Proving Temple's hypothesis for ¹Σ⁺, ³Σ⁺ and ³Π in NeBe¹²⁺ at R = 1 bohr

Two electrons move in the continuum around fixed nuclei: Ne and Be are a distance R apart, where R = 1. In atomic units Ĥ = h₁ + h₂ + 1/r₁₂, with h = −∇²/2 − 10/r_Ne − 4/r_Be. Energies omit the nuclear repulsion, 40/1 = 40. The point group is C∞v, of whose rotations about the z axis only multiples of 45° are used to sort the states. In each of the sectors ¹Σ⁺ (totally symmetric), ³Σ⁺ and ³Π (transforming like x), the levels are E₀ ≤ E₁ ≤ …, with each multiplet counted once. How much repulsion must a bound on E₁ keep for Temple's inequality to bound E₀?

Bounds are rounded outwards (lower ones and ρ down, upper ones up). Gaps and widths come from the printed numbers, and the gaps are rounded up.

For a normalized ψ of K symmetrized correlated Gaussians, λ = ⟨Ĥ⟩ is an upper bound and r = (Ĥ − λ)ψ is the residual. If λ < ρ ≤ E₁, then (Ĥ − E₀)(Ĥ − ρ) ≥ 0, which gives Temple's E₀ ≥ λ − ‖r‖²/(ρ − λ). Even with half its kinetic energy, h is certified to stay above −113. So with T the electrons' kinetic energy and any s > 0, Ĥ + c ≥ (T + s)/2 for c = 226 + s/2. Dividing the product by Ĥ + c discounts the residual's short wavelengths, and gives the weighted bound E₀ ≥ λ − μ(ρ + c)/(ρ − λ) for a certified μ ≥ 2⟨r|(T + s)⁻¹|r⟩. Both norms are rounded up far enough to cover the rounding of λ.

The states of h below −6.4 are counted by the eigenvalues above 1 of its Birman–Schwinger kernel. Expanding that in 1300 Sturmians, with a bound on the rest, shows that eigenvalue number 19 is at most 0.964, so there are only 18: 8×σ + 4×π + δ. Gaussian orbitals |i⟩ approximate those, and 3×π + 6×σ + δ more, marked °, allow for correlation. Bounds on their residuals prove h ≥ Σ eᵢ|i⟩⟨i| − 6.4(1 − P), where P projects on all 32. These are the main ones used below, with their radius about the centre of charge, their mean inverse distance from each kind of centre (which shows where they sit) and their e:

orbital | √⟨r²⟩ | ⟨1/r_Ne⟩ | ⟨1/r_Be⟩ | e
1σ | 0.333 | 10.00 | 1.00 | −54.026
2σ | 0.614 | 1.71 | 2.86 | −19.407
1π | 0.589 | 2.52 | 0.99 | −16.356
3σ | 0.762 | 2.57 | 0.77 | −15.555
4σ | 0.69 | 1.97 | 2.86 | −15.309
2π | 0.92 | 1.23 | 1.39 | −10.224
5σ | 1.1 | 1.10 | 1.09 | −9.160
3π | 1.3 | 1.19 | 0.69 | −8.153
6σ | 1.5 | 1.20 | 0.55 | −7.688
7σ | 1.1 | 1.22 | 1.41 | −7.379
4π | 1.3 | 0.95 | 1.05 | −6.584
5π° | 1.0 | 2.00 | 0.80 | −4.233
9σ° | 0.96 | 1.97 | 1.28 | −3.975
6π° | 0.72 | 2.82 | 1.01 | −1.648
11σ° | 0.77 | 2.73 | 2.58 | −1.086
13σ° | 0.47 | 6.81 | 1.51 | 14.610
7π° | 0.44 | 6.91 | 0.99 | 22.696

Without repulsion a configuration has its bare energy, the sum of its e. A state with an electron outside P is only known to lie above −54.026 − 6.4 = −60.426, a ceiling on every bound from these orbitals. Bazley's projection restores part of the repulsion: by Cauchy–Schwarz, 1/r₁₂ is at least the operator that is (Q r₁₂ Q)⁻¹ on a set Q of configurations and 0 elsewhere, so that replacement lowers every level. A bound is set either by an eigenvalue of the matrix inside Q or by something left outside. Q starts from the lowest two configurations. Each later step adds the lowest one outside if that holds the bound down, and otherwise the one that gains most at that step. The first few give a certificate: with their bare energies D on a diagonal and a rounded matrix M ≥ Q r₁₂ Q, completing squares in D + M⁻¹ − x leaves as many negative ones as there are eigenvalues below x. That is done with the exact M⁻¹ and shown rounded, without terms under 0.0005, and rounding M and x can leave it a little below the table's row for the same configurations. The conclusions use each table's last row, and not these short certificates. Each table also shows how far below λ the two bounds on E₀ fall with that ρ, rounded up.

¹Σ⁺ has 14·15/2 (σ⊗σ) + 7·8/2 (π⊗π) + 2·3/2 (δ⊗δ) = 136 configurations. With K = 64 (3.4 s), λ = −101.915650, ‖r‖² = 72.4, s = 50, c = 251 and μ = 2.47×10⁻⁵.

added to Q | its bare energy | ρ set by | ρ | ρ − λ | Temple gap | weighted gap
nothing |  | 1σ 2σ | −73.44 | 28.475650 | 2.55 | 0.000155
(1σ)² | −54.026 − 54.026 = −108.052 | 1σ 2σ | −73.44 | 28.475650 | 2.55 | 0.000155
1σ 2σ | −54.026 − 19.407 = −73.433 | Q's matrix | −72.14 | 29.775650 | 2.44 | 0.000149
1σ 4σ | −54.026 − 15.309 = −69.335 | Q's matrix | −72.03 | 29.885650 | 2.43 | 0.000148
1σ 5σ | −54.026 − 9.160 = −63.186 | Q's matrix | −72.01 | 29.905650 | 2.43 | 0.000148
1σ 9σ° | −54.026 − 3.975 = −58.001 | Q's matrix | −71.99 | 29.925650 | 2.42 | 0.000148
1σ 13σ° | −54.026 + 14.610 = −39.416 | Q's matrix | −71.98 | 29.935650 | 2.42 | 0.000148
all 136 |  | Q's matrix | −71.92 | 29.995650 | 2.42 | 0.000148

Dropping the repulsion already gives ρ > λ. For the first three, with x = −72.031:

rows of M | rows of M⁻¹, to four decimals | diagonal of D + M⁻¹ − x
0.220  −0.029  −0.031 | 4.6175  0.2608  0.2674 | −31.4035
−0.029  0.776  −0.256 | 0.2608  1.4587  0.4860 | 0.0567
−0.031  −0.256  0.785 | 0.2674  0.4860  1.4429 | 4.1389

The quadratic form is about −31.403(v₁ − 0.008v₂ − 0.009v₃)² + 4.141(v₃ + 0.118v₂)² + 0.0013v₂². Outside Q nothing is below 1σ 3σ at −69.581, so E₁ ≥ −72.031, against the table's −72.03.

³Σ⁺ has 14·13/2 (σ⊗σ) + 7·6/2 (π⊗π) + 2·1/2 (δ⊗δ) = 113 configurations. With K = 256 (29 s), λ = −71.95536, ‖r‖² = 38.5, s = 50, c = 251 and μ = 3.12×10⁻⁵.

added to Q | its bare energy | ρ set by | ρ | ρ − λ | Temple gap | weighted gap
nothing |  | 1σ 3σ | −69.59 | 2.36536 | 16.3 | 0.00240
1σ 2σ | −54.026 − 19.407 = −73.433 | 1σ 3σ | −69.59 | 2.36536 | 16.3 | 0.00240
1σ 3σ | −54.026 − 15.555 = −69.581 | 1σ 4σ | −69.34 | 2.61536 | 14.8 | 0.00217
1σ 4σ | −54.026 − 15.309 = −69.335 | Q's matrix | −67.98 | 3.97536 | 9.69 | 0.00144
1σ 7σ | −54.026 − 7.379 = −61.405 | Q's matrix | −67.96 | 3.99536 | 9.64 | 0.00143
1σ 6σ | −54.026 − 7.688 = −61.714 | Q's matrix | −67.94 | 4.01536 | 9.59 | 0.00143
1σ 11σ° | −54.026 − 1.086 = −55.112 | Q's matrix | −67.92 | 4.03536 | 9.55 | 0.00142
all 113 |  | Q's matrix | −67.78 | 4.17536 | 9.23 | 0.00137

Dropping the repulsion already gives ρ > λ. For the first three, with x = −67.981:

rows of M | rows of M⁻¹, to four decimals | diagonal of D + M⁻¹ − x
0.784  −0.027  −0.245 | 1.4154  0.0903  0.4376 | −4.0366
−0.027  0.578  −0.032 | 0.0903  1.7397  0.0974 | 0.1397
−0.245  −0.032  0.799 | 0.4376  0.0974  1.3897 | 0.0357

The quadratic form is about −4.037(v₁ − 0.022v₂ − 0.108v₃)² + 0.142(v₂ + 0.756v₃)² + 0.0021v₃². Outside Q nothing is below 1σ 5σ at −63.186, so E₁ ≥ −67.981, against the table's −67.98.

³Π has 14·7 (σ⊗π) + 7·2 (π⊗δ) = 112 configurations. With K = 128 (12 s), λ = −68.16313, ‖r‖² = 64.8, s = 50, c = 251 and μ = 0.000118. This ψ also reaches ³Φ, which Bazley's bound puts above −60.426.

added to Q | its bare energy | ρ set by | ρ | ρ − λ | Temple gap | weighted gap
nothing |  | 1σ 2π | −64.25 | 3.91313 | 16.6 | 0.00564
1σ 1π | −54.026 − 16.356 = −70.382 | 1σ 2π | −64.25 | 3.91313 | 16.6 | 0.00564
1σ 2π | −54.026 − 10.224 = −64.250 | Q's matrix | −63.23 | 4.93313 | 13.2 | 0.00450
1σ 5π° | −54.026 − 4.233 = −58.259 | Q's matrix | −63.20 | 4.96313 | 13.1 | 0.00447
1σ 4π | −54.026 − 6.584 = −60.610 | Q's matrix | −63.17 | 4.99313 | 13.0 | 0.00444
1σ 6π° | −54.026 − 1.648 = −55.674 | Q's matrix | −63.14 | 5.02313 | 13.0 | 0.00442
1σ 7π° | −54.026 + 22.696 = −31.330 | Q's matrix | −63.13 | 5.03313 | 12.9 | 0.00441
all 112 |  | Q's matrix | −63.11 | 5.05313 | 12.9 | 0.00439

Dropping the repulsion already gives ρ > λ. For the first three, with x = −63.196:

rows of M | rows of M⁻¹, to four decimals | diagonal of D + M⁻¹ − x
0.535  −0.106  −0.090 | 1.9592  0.2435  0.2484 | −5.2268
−0.106  1.005  −0.149 | 0.2435  1.0516  0.2087 | −0.0024
−0.090  −0.149  0.856 | 0.2484  0.2087  1.2307 | 6.1677

The quadratic form is about 6.168(v₃ + 0.040v₁ + 0.034v₂)² − 5.237(v₁ − 0.045v₂)² + 0.0011v₂². Outside Q nothing is below 1σ 3π at −62.179, so E₁ ≥ −63.196.

Below, E₀ is enclosed by λ and the smallest gap. Separate Ritz calculations bound E₁ from above. The width of E₀'s enclosure is given relative to the ionization energy (the ion's ground energy, from a separate trial function, less this level's upper bound: −54.003 + 101.915 = 47.912 for ¹Σ⁺, −54.003 + 71.955 = 17.952 for ³Σ⁺, −54.003 + 68.163 = 14.160 for ³Π).

sector | leading configurations of E₀ → E₁ (uncertified) | E₀ | width | E₁ | E₁ − E₀
¹Σ⁺ | (1σ)² (over 99%) → 1σ 2σ (97%) | [−101.915798, −101.915650] | 0.00031% | [−71.92, −71.858] | [29.995, 30.058]
³Σ⁺ | 1σ 2σ (98%) → 1σ 4σ (59%) | [−71.95673, −71.95536] | 0.0076% | [−67.78, −67.724] | [4.175, 4.233]
³Π | 1σ 1π (99%) → 1σ 2π (99%) | [−68.16752, −68.16313] | 0.031% | [−63.11, −63.037] | [5.053, 5.131]

The second Ritz value of ψ's Gaussians, −68.865 in ¹Σ⁺, −67.716 in ³Σ⁺ and −62.951 in ³Π, is above E₁ and would be a false ρ. The lowest triplet is ³Σ⁺, as the same methods give ³Π ≥ −68.16752, ³Δ ≥ −61.682 and at least −60.426 in every other sector.